Lower bounds from smaller clusters, for a negative biexciton with hole masses 5 and 1 and electron mass 2 in a plane

Five point charges move in a continuous plane, with H = Σ pᵢ²/2mᵢ + Σᵢ<ⱼ qᵢqⱼ/rᵢⱼ and ħ = 1. Particles 1 to 5 have charges +1, −1, −1, −1, +1 and masses 5, 2, 2, 2, 1. E is the bottom of the spectrum, at zero total momentum. No exclusion principle is imposed, as if identical particles were bosons or all had different internal states. Labels such as 12 name groups of particles. Bound E by splitting H.

Bounds are rounded outwards (lower ones down, upper ones up), with each ν in the sums over pairs rounded down. Gaps, and percentages of them, come from the printed numbers.

If H is split into pieces, E is at least the sum of their ground energies. An attraction −g/r with kinetic energy νk²/2, where the momentum k is conjugate to the separation, has the ground energy −2g²/ν. An isolated pair has ν = 1/mᵢ + 1/mⱼ:
attracting pairs | g | ν | energy alone
12, 13, 14 | 1 | 0.7 | −20/7
25, 35, 45 | 1 | 1.5 | −4/3

Drop the repulsions (15, 23, 24, 34) and divide each particle's kinetic energy equally among its attractions. Rounded down, the pairs get ν₁₂ = ν₁₃ = ν₁₄ = 0.3166; ν₂₅ = ν₃₅ = ν₄₅ = 7/12, so E ≥ −2[3 × 1/0.3166 + 3 × 1/(7/12)] ≥ −29.238. Better, particle 1 gives 1/3 to 12, 1/3 to 13 and 1/3 to 14; 2 gives 0.77 to 12 and 0.23 to 25; 3 gives 0.77 to 13 and 0.23 to 35; 4 gives 0.77 to 14 and 0.23 to 45; 5 gives 1/3 to 25, 1/3 to 35 and 1/3 to 45. Then ν₁₂ = ν₁₃ = ν₁₄ = 0.4516; ν₂₅ = ν₃₅ = ν₄₅ = 0.4483, and E ≥ −2[3 × 1/0.4516 + 3 × 1/0.4483] ≥ −26.670.

At zero total momentum p₁ can be eliminated, and any combination Σcₙpₙ with cⱼ − cᵢ = 1 (and c₁ = 0) is conjugate to the separation of i and j. A semidefinite program picks
k₁₂ = p₂ + 0.197p₃ + 0.197p₄ + 0.363p₅, ν₁₂ = 0.555
k₁₃ = 0.197p₂ + p₃ + 0.197p₄ + 0.363p₅, ν₁₃ = 0.555
k₁₄ = 0.197p₂ + 0.197p₃ + p₄ + 0.363p₅, ν₁₄ = 0.555
k₂₅ = −0.343p₂ + 0.09p₃ + 0.09p₄ + 0.657p₅, ν₂₅ = 0.756
k₃₅ = 0.09p₂ − 0.343p₃ + 0.09p₄ + 0.657p₅, ν₃₅ = 0.756
k₄₅ = 0.09p₂ + 0.09p₃ − 0.343p₄ + 0.657p₅, ν₄₅ = 0.756
To three decimals, Σνk² is 0.699p₂² + 0.699p₃² + 0.699p₄² + 1.198p₅² + 0.399p₂·p₃ + 0.399p₂·p₄ + 0.4p₂·p₅ + 0.399p₃·p₄ + 0.4p₃·p₅ + 0.4p₄·p₅, and twice the kinetic energy is 0.7p₂² + 0.7p₃² + 0.7p₄² + 1.2p₅² + 0.4p₂·p₃ + 0.4p₂·p₄ + 0.4p₂·p₅ + 0.4p₃·p₄ + 0.4p₃·p₅ + 0.4p₄·p₅. Unrounded, the latter minus the former is positive semidefinite. So E ≥ −2[3 × 1/0.555 + 3 × 1/0.756] ≥ −18.748.

A triple can also keep part of a repulsion. Each takes a positive part of the kinetic form, which fixes its three ν (rounded here, with their shares of the isolated values; the rest of each is spent in triples that lack that pair). Its energy is at least inf (hφ)/φ for its Hamiltonian h and any φ > 0 (Barta). Here log φ is a polynomial of 255 terms in compactified distances, and Bernstein expansions verify the infimum. With optimized shares:
123 (and likewise 124, 134): potential −0.395/r₁₂ − 0.395/r₁₃ + 0.5/r₂₃, with ν₁₂ = 0.2491 (36%), ν₁₃ = 0.2491 (36%), ν₂₃ = 0.1572 (16%). Its pair 12 alone would have −1.253, and the triple is above −1.2722.
125 (and likewise 135, 145): potential −0.21/r₁₂ − 0.31/r₂₅ + (1/3)/r₁₅, with ν₁₂ = 0.1648 (24%), ν₂₅ = 0.3204 (21%), ν₁₅ = 0.0457 (3.8%). Its pair 25 alone would have −0.5999, and the triple is above −0.6075.
235 (and likewise 245, 345): potential −0.345/r₂₅ − 0.345/r₃₅ + 0.5/r₂₃, with ν₂₅ = 0.3726 (25%), ν₃₅ = 0.3726 (25%), ν₂₃ = 0.0145 (1.5%). Its pair 25 alone would have −0.6389, and the triple is above −0.6445.
So E ≥ −3 × 1.2722 − 3 × 0.6075 − 3 × 0.6445 ≥ −7.573.

From above, 300 correlated Gaussians give E ≤ −5.101, in ball arithmetic. Relative to that energy:
pieces | E ≥ | gap | seconds
pairs, equal shares | −29.238 | 473% | –
pairs, tuned shares | −26.670 | 423% | –
pairs, mixed momenta | −18.748 | 268% | 0.03
triples | −7.573 | 48% | 110
Thus −7.573 ≤ E ≤ −5.101, from the row for triples. Triples close 82% of the gap that pairs leave.

The rest is uncertified. The triples' own trial energies add up to −7.480, so up to about 3.8% of their gap comes from bounding them, and the rest from the splitting. With the repulsions dropped, the best triples would give about −18.0. In the Gaussian state the repulsion is 1.73 (15) and 4.44 (23, 24, 34), or 45% of the pairs' gap of 13.647. Each triple's mean in that state exceeds its bound. The last column is the loss, relative to |E|, of the best splitting without that triple and its copies.
triple | mean | excess, over all copies | loss without it
123 (×3) | −1.0440 | 0.6846 | 66%
125 (×3) | −0.3644 | 0.7293 | 31%
235 (×3) | −0.2922 | 1.0569 | 45%

The relaxations' optimal ⟨1/r⟩, beside the Gaussian state's:
pairs | coupling | pairs' optimum | triples' optimum | Gaussians
12, 13, 14 | −1 | 7.21 | 3.8 | 3.35
15 | +1 | dropped | 1.2 | 1.73
23, 24, 34 | +1 | dropped | 0.97 | 1.48
25, 35, 45 | −1 | 5.29 | 2.6 | 2.11